Two electrons in a plane and a fixed charge of −0.5 in a trap, odd under reflection: a lower bound from the local energy, built term by term

Electrons 1 and 2 move in the xy plane around a fixed centre of charge −0.5. Their distances from it are a and b, and from each other u, and ∇ acts on the coordinates of both. A harmonic trap of frequency 0.1 pulls both towards the centre. E is the lowest level with orbital angular momentum 0 whose spatial wave function is odd under y → −y. In atomic units
  H = −∇²/2 + V, with V = 1/(2a) + 1/(2b) + 1/u + a²/200 + b²/200.
A large variational calculation gives E ≈ 0.799507 (computed). The task is to prove a lower bound without a basis set.

Use Hylleraas's coordinates s = a + b, t = a − b and u. Let p = ab, and let c = (a² + b² − u²)/(2ab) be the cosine of the angle at the centre. So V = 1/u + s/(2p) + s²/400 + t²/400, and the configurations are |t| ≤ u ≤ s. The Cartesian coordinates x₁, y₁, x₂, y₂ are measured from the centre. The lowest state is unique and has no nodes beyond those that its symmetry forces, so it is χ times a function of s, t and u that is even in t, where χ = x₁y₂ − y₁x₂. As ∇²χ = 0, ∇²(χf) = χΔf, where Δf = ∇²f + 2∇χ·∇f/χ. Then
  |∇s|² = 2, |∇t|² = 2, |∇u|² = 2, ∇s·∇t = 0, ∇s·∇u = s(1 − c)/u, ∇t·∇u = t(1 + c)/u, Δs = 3s/p, Δt = −3t/p, Δu = 6/u.

The local energy of φ = χ exp(−S) is
  W = Hφ/φ = V + ΔS/2 − |∇S|²/2.
For any state ψ of this form, integration by parts gives ⟨ψ|H − W|ψ⟩ = ∫|∇ψ − ψ∇φ/φ|²/2 ≥ 0, so E ≥ inf W (Barta's inequality). Here S must be finite inside the region. It may have cusps, but no kink across a surface, which would add a delta function to W. W is concave in the coefficients of S, so optimizing them is a convex problem with one constraint for each configuration, and only a few constraints are active. Adding a multiple of f to S changes W at the rate Δf/2 − ∇S·∇f. It can raise the best bound by at most its coefficient times the sum of these rates, weighted by the active constraints' Lagrange multipliers. Limits are for ε → 0⁺. Where W diverges, the constraint is that its leading coefficient is not negative, and the rates are those of that coefficient. The rates use the printed coefficients. Multipliers and optimized values are only computed. The multipliers add up to 1, apart from those where W diverges, and negligible ones are left out. “Proved” means that W ≥ the bound, with its denominators cleared, was verified rigorously for all configurations by Bernstein subdivision. Proved bounds are rounded down, and the gaps and their percentages come from the bounds and E as printed.

Start with S = αs + βu + γ(a² + b²), for which
  W = (3β + 1)/u + 8γ − β² + (3α + 1)s/(2p) + s²/400 + t²/400 − (α + γa + γb)² − (γa − γb)² − βs(1 − c)(α + γa + γb)/u − βt(1 + c)(γa − γb)/u.
With γ = 0.05, β = −0.13 and α = −0.1, E ≥ 0.771 is proved, which leaves a gap of 0.029 to the computed E.
At the optimum, the active constraints are:
  (1) s = 10.1, t = 0, u = 8 (105° apart as seen from the centre): multiplier 1
  (2) s = 1/ε, t = 0, u = 1/ε (both far away, in line on opposite sides of the centre): ε²W → 1/400 − γ², multiplier 20
Constraint (1) lies on t = 0, where
  W = −β²(s² − u²)/s² + 2(3α + 1)/s + (3β + 1)/u + 8γ + s²/400 − (α + βu/s + γs)².

Each new term comes from a scan of simple ones, with constants sized from the variational wave function. Every candidate in turn is added, with all the coefficients roughly optimized, and one is picked by how much of the gap it closes, with a penalty for a long Δf. The other candidates shown are sampled afterwards, favouring those that gain, but leaving out any that beat it or nearly tie. Pairs of the candidates shown are tried too, though some may be skipped. A pair is kept only if it looks clearly better than those tried that include the term picked and have no tiny coefficient. The search also tries dropping a term that it added earlier, or changing any constant in it. These tries are reported only when they are adopted.

Round 1. About 90 candidates are tried for a term δf, including these:
  f = ln(100 + a²) + ln(100 + b²), Δf = 8/(100 + a²) − 4a²/(100 + a²)² + 8/(100 + b²) − 4b²/(100 + b²)².
  f = ln(10 + u), Δf = 6/(u(10 + u)) − 2/(10 + u)².
  f = t²/(30 + s)³, Δf = 4/(30 + s)³ − 6t²/(p(30 + s)³) − 9st²/(p(30 + s)⁴) + 24t²/(30 + s)⁵.
  f = ln(2 + a) + ln(2 + b), Δf = 3/(a(2 + a)) − 1/(2 + a)² + 3/(b(2 + b)) − 1/(2 + b)².
  f = u², Δf = 16.
  f = st²/(100 + s² + t²), Δf = 4s/(100 + s² + t²) − 3st²/(p(100 + s² + t²)) − 32st²/(100 + s² + t²)² − 6s³t²/(p(100 + s² + t²)²) + 6st⁴/(p(100 + s² + t²)²) + 16s³t²/(100 + s² + t²)³ + 16st⁴/(100 + s² + t²)³.
  f = t²/(5 + s + u), Δf = 4/(5 + s + u) − 6t²/(p(5 + s + u)) − 2t²(5 + 2c)/(u(5 + s + u)²) − 3st²/(p(5 + s + u)²) + 4st²(1 − c)/(u(5 + s + u)³) + 8t²/(5 + s + u)³.
With all the coefficients optimized again:
  f | rates at (1), (2) | weighted sum | best δ | bound
  ln(100 + a²) + ln(100 + b²) | 0.0087, 0 | 0.0087 | 1.6 | 0.7853
  ln(10 + u) | −0.0035, 0 | −0.0035 | −3.3 | 0.7820
  t²/(30 + s)³ | 0.000031, 0 | 0.000031 | 320 | 0.7819
  ln(2 + a) + ln(2 + b) | −0.022, 0 | −0.022 | −0.60 | 0.7844
  u² | 1.9, −0.2 | −2.1 | no gain (meaning under about 1% of what is left to gain)
  st²/(100 + s² + t²) | 0.10, 0 | 0.1 | 0.088 | 0.7805
  t²/(5 + s + u) | 0.087, 0 | 0.087 | 0.11 | 0.7818
Keep ln(100 + a²) + ln(100 + b²), so that S = αs + βu + γ(a² + b²) + δ(ln(100 + a²) + ln(100 + b²)).
With δ = 1.6, γ = 0.05, β = −0.12 and α = −0.25, E ≥ 0.7849 is proved, which leaves a gap of 0.015.
At the optimum, the active constraints are:
  (1) s = 8.2, t = 1.7, u = 8.2 (in line on opposite sides of the centre): multiplier 0.59
  (2) s = 14.2, t = 0, u = 8 (69° apart as seen from the centre): multiplier 0.41

Round 2. About 90 candidates are tried for a term ηf, including these:
  f = u²/(10 + u), Δf = 16/(10 + u) − 14u/(10 + u)² + 4u²/(10 + u)³.
  f = u²/(3 + s)², Δf = 16/(3 + s)² − 8s(1 − c)/(3 + s)³ − 6su²/(p(3 + s)³) + 12u²/(3 + s)⁴.
  f = s²/(30 + s), Δf = 4/(30 + s) + 6s²/(p(30 + s)) − 8s/(30 + s)² − 3s³/(p(30 + s)²) + 4s²/(30 + s)³.
  f = t²/(3 + u), Δf = 4/(3 + u) − 6t²/(p(3 + u)) − 2t²(5 + 2c)/(u(3 + u)²) + 4t²/(3 + u)³.
With all the coefficients optimized again:
  f | rates at (1), (2) | weighted sum | best η | bound
  u²/(10 + u) | 0.078, −0.017 | 0.039 | 0.28 | 0.7937
  u²/(3 + s)² | −0.041, 0.017 | −0.017 | −0.40 | 0.7886
  s²/(30 + s) | 0.21, −0.34 | −0.016 | −0.047 | 0.7857
  t²/(3 + u) | 0.071, 0.18 | 0.12 | 0.024 | 0.7871
Keep u²/(10 + u), so that S = αs + βu + γ(a² + b²) + δ(ln(100 + a²) + ln(100 + b²)) + ηu²/(10 + u).
With η = 0.276, δ = 1.4, γ = 0.05, β = −0.323 and α = −0.231, E ≥ 0.7934 is proved, which leaves a gap of 0.0061.
At the optimum, the active constraints are:
  (1) s = 12.64, t = 0, u = 10.1 (106° apart as seen from the centre): multiplier 0.38
  (2) s = 6.7, t = 0, u = 6.7 (in line on opposite sides of the centre): multiplier 0.35
  (3) s = 13, t = 0, u = 9.5 (94° apart as seen from the centre): multiplier 0.24
  (4) s = 14.52, t = 0, u = 2.32 (18° apart as seen from the centre): multiplier 0.03
  (5) s = 1/ε, t = 0, u = 1/ε (both far away, in line on opposite sides of the centre): ε²W → 1/400 − γ², multiplier 2.1
Constraint (2) lies on s = u, t = 0, where
  W = 3(2α + β + 1)/u + 8γ + u²/400 + 8η/(10 + u) − 7ηu/(10 + u)² + 2ηu²/(10 + u)³ + 8δ/(100 + 0.25u²) − δu²/(100 + 0.25u²)² − (α + β + γu + 2ηu/(10 + u) − ηu²/(10 + u)² + δu/(100 + 0.25u²))².

Round 3. About 80 candidates are tried for a term ζf, including these:
  f = t²/(30 + s), Δf = 4/(30 + s) − 6t²/(p(30 + s)) − 3st²/(p(30 + s)²) + 4t²/(30 + s)³.
  f = t²/(30 + u²), Δf = 4/(30 + u²) − 6t²/(p(30 + u²)) − 8t²(3 + c)/(30 + u²)² + 16t²u²/(30 + u²)³.
  f = ln(300 + s² + t²), Δf = 24(400 + s² + t²)/(300 + s² + t²)².
One more from the sample is left out, because its weighted sum of rates is unreliable.
With all the coefficients optimized again:
  f | rates at (1), (2), (3), (4), (5) | weighted sum | best ζ | bound
  t²/(30 + s) | 0.047, 0.054, 0.047, 0.045, 0 | 0.049 | 0.029 | 0.7950
  t²/(30 + u²) | 0.015, 0.027, 0.017, 0.057, 0 | 0.021 | 0.17 | 0.7961
  ln(300 + s² + t²) | −0.016, 0.042, −0.020, −0.039, 0 | 0.0027 | 0.65 | 0.7951
Keep t²/(30 + u²), so that S = αs + βu + γ(a² + b²) + δ(ln(100 + a²) + ln(100 + b²)) + ηu²/(10 + u) + ζt²/(30 + u²).
With ζ = 0.17, η = 0.27, δ = 1.3, γ = 0.05, β = −0.324 and α = −0.2197, E ≥ 0.7958 is proved, which leaves a gap of 0.0037.
At the optimum, the active constraints are:
  (1) s = 9.4, t = 2.9, u = 9.4 (in line on opposite sides of the centre): multiplier 0.65
  (2) s = 12.7, t = 0, u = 8.4 (83° apart as seen from the centre): multiplier 0.26
  (3) s = 14.56, t = 3.06, u = 4.06 (22° apart as seen from the centre): multiplier 0.06
  (4) s = 14.31, t = 0, u = 1.91 (15° apart as seen from the centre): multiplier 0.03
  (5) s = 1/ε, t = 0, u = 1/ε (both far away, in line on opposite sides of the centre): ε²W → 1/400 − γ², multiplier 1.8

Round 4. About 70 candidates are tried for a term κf, including these:
  f = t²/(3 + s), Δf = 4/(3 + s) − 6t²/(p(3 + s)) − 3st²/(p(3 + s)²) + 4t²/(3 + s)³.
  f = t²u/(3 + s)³, Δf = 2t²(5 + 2c)/(u(3 + s)³) + 4u/(3 + s)³ − 6t²u/(p(3 + s)³) + 6st²(c − 1)/(u(3 + s)⁴) − 9st²u/(p(3 + s)⁴) + 24t²u/(3 + s)⁵.
  f = u²/(10 + s)³, Δf = 16/(10 + s)³ − 12s(1 − c)/(10 + s)⁴ − 9su²/(p(10 + s)⁴) + 24u²/(10 + s)⁵.
  f = t²/(3 + u).
  f = u/(30 + s), Δf = 6/(u(30 + s)) − 2s(1 − c)/(u(30 + s)²) − 3su/(p(30 + s)²) + 4u/(30 + s)³.
  f = u/(30 + s)², Δf = 6/(u(30 + s)²) − 4s(1 − c)/(u(30 + s)³) − 6su/(p(30 + s)³) + 12u/(30 + s)⁴.
  f = t²u/s, Δf = 2t²(4 + 3c)/(su) + 4u/s + 4t²u/s³ − 9t²u/(sp).
With all the coefficients optimized again:
  f | rates at (1), (2), (3), (4), (5) | weighted sum | best κ | bound
  t²/(3 + s) | −0.11, 0.13, 0.081, 0.12, 0 | −0.029 | −0.0052 | 0.7961
  t²u/(3 + s)³ | −0.0084, 0.0043, 0.0047, 0.00074, 0 | −0.0040 | −0.12 | 0.7964
  u²/(10 + s)³ | −0.00094, 0.00028, 0.00063, 0.00066, 0 | −0.00048 | −5.4 | 0.7974
  t²/(3 + u) | −0.0872, 0.175, −0.124, 0.407, 0 | −0.0064 | no gain
  u/(30 + s) | −0.0056, −0.00047, 0.017, 0.043, 0 | −0.0015 | −2.2 | 0.7975
  u/(30 + s)² | −0.00020, 0.000027, 0.00043, 0.00099, 0 | −0.000067 | −44 | 0.7973
  t²u/s | −1.6, 1.3, 1.5, 0.27, 0 | −0.60 | −0.00038 | 0.7962
Keep u/(30 + s), so that S = αs + βu + γ(a² + b²) + δ(ln(100 + a²) + ln(100 + b²)) + ηu²/(10 + u) + ζt²/(30 + u²) + κu/(30 + s).
With κ = −2, ζ = 0.185, η = 0.257, δ = 1.3, γ = 0.0499, β = −0.2666 and α = −0.2301, E ≥ 0.7973 is proved, which leaves a gap of 0.0022.
At the optimum, the active constraints are:
  (1) s = 9.26, t = 2.99, u = 7.49 (103° apart as seen from the centre): multiplier 0.5
  (2) s = 12.8, t = 0, u = 9.8 (100° apart as seen from the centre): multiplier 0.45
  (3) s = 6, t = 0, u = 6 (in line on opposite sides of the centre): multiplier 0.05
  (4) s = 1/ε, t = 0, u = 1/ε (both far away, in line on opposite sides of the centre): ε²W → 1/400 − γ², multiplier 3.1
  (5) s = ε + ε², t = 0, u = ε² (both at the centre, in the same direction from the centre): ε²W → 3β + κ/10 + 1, multiplier 0.011

Round 5. About 45 candidates are tried for a term νf, including these:
  f = t²/u, Δf = −2t²(3 + 2c)/u³ + 4/u − 6t²/(up).
  f = ln(2 + t²), Δf = 4/(2 + t²) − 6t²/(p(2 + t²)) − 8t²/(2 + t²)².
  f = u³/(30 + s)², Δf = 30u/(30 + s)² − 12su(1 − c)/(30 + s)³ − 6su³/(p(30 + s)³) + 12u³/(30 + s)⁴.
  f = t²/(30 + s)³.
  f = s², Δf = 4 + 6s²/p.
With all the coefficients optimized again:
  f | rates at (1), (2), (3), (4), (5) | weighted sum | best ν | bound
  t²/u | −0.186, 0.204, 0.333, 0, 2 | 0.037 | no gain
  ln(2 + t²) | −0.42, 1, 1, 0, 0 | 0.29 | 0.00020 | 0.79750
  u³/(30 + s)² | 0.032, −0.010, 0.054, 0, 0 | 0.014 | 0.028 | 0.79784
  t²/(30 + s)³ | −0.000024, 0.000026, 0.000043, 0, 0 | 0.0000019 | 39 | 0.79751
  s² | 7.1, −8.7, 14, −0.20, 0 | −0.29 | no gain
Keep u³/(30 + s)², so that S = αs + βu + γ(a² + b²) + δ(ln(100 + a²) + ln(100 + b²)) + ηu²/(10 + u) + ζt²/(30 + u²) + κu/(30 + s) + νu³/(30 + s)².
With ν = 0.028, κ = −1.6, ζ = 0.18, η = 0.256, δ = 1.28, γ = 0.05, β = −0.28 and α = −0.2266, E ≥ 0.7978 is proved, which leaves a gap of 0.0017.

So far, S = −0.2266s − 0.28u + 0.05(a² + b²) + 1.28(ln(100 + a²) + ln(100 + b²)) + 0.256u²/(10 + u) + 0.18t²/(30 + u²) − 1.6u/(30 + s) + 0.028u³/(30 + s)²
gives E ≥ 0.7978. The gap is 6.0% of the first one. Optimized, all the terms give 0.79784, and leaving out one that was added earlier would give:
  without ln(100 + a²) + ln(100 + b²): 0.7917
  without u²/(10 + u): 0.7937
  without t²/(30 + u²): 0.7941
  without u/(30 + s): 0.7961

The search went further. Those steps are left out, as each gained little or was not proved, but they did lead to a better bound. The best one proved is E ≥ 0.79789, which leaves a gap of 0.0016, and comes from
  S = −0.2266s − 0.2663u + 0.05(a² + b²) + 1.26(ln(100 + a²) + ln(100 + b²)) + 0.25u²/(10 + u) + 0.14t²/(30 + u²) − 2u/(30 + s) + 0.03u³/(30 + s)² + 0.02t²/(30 + u).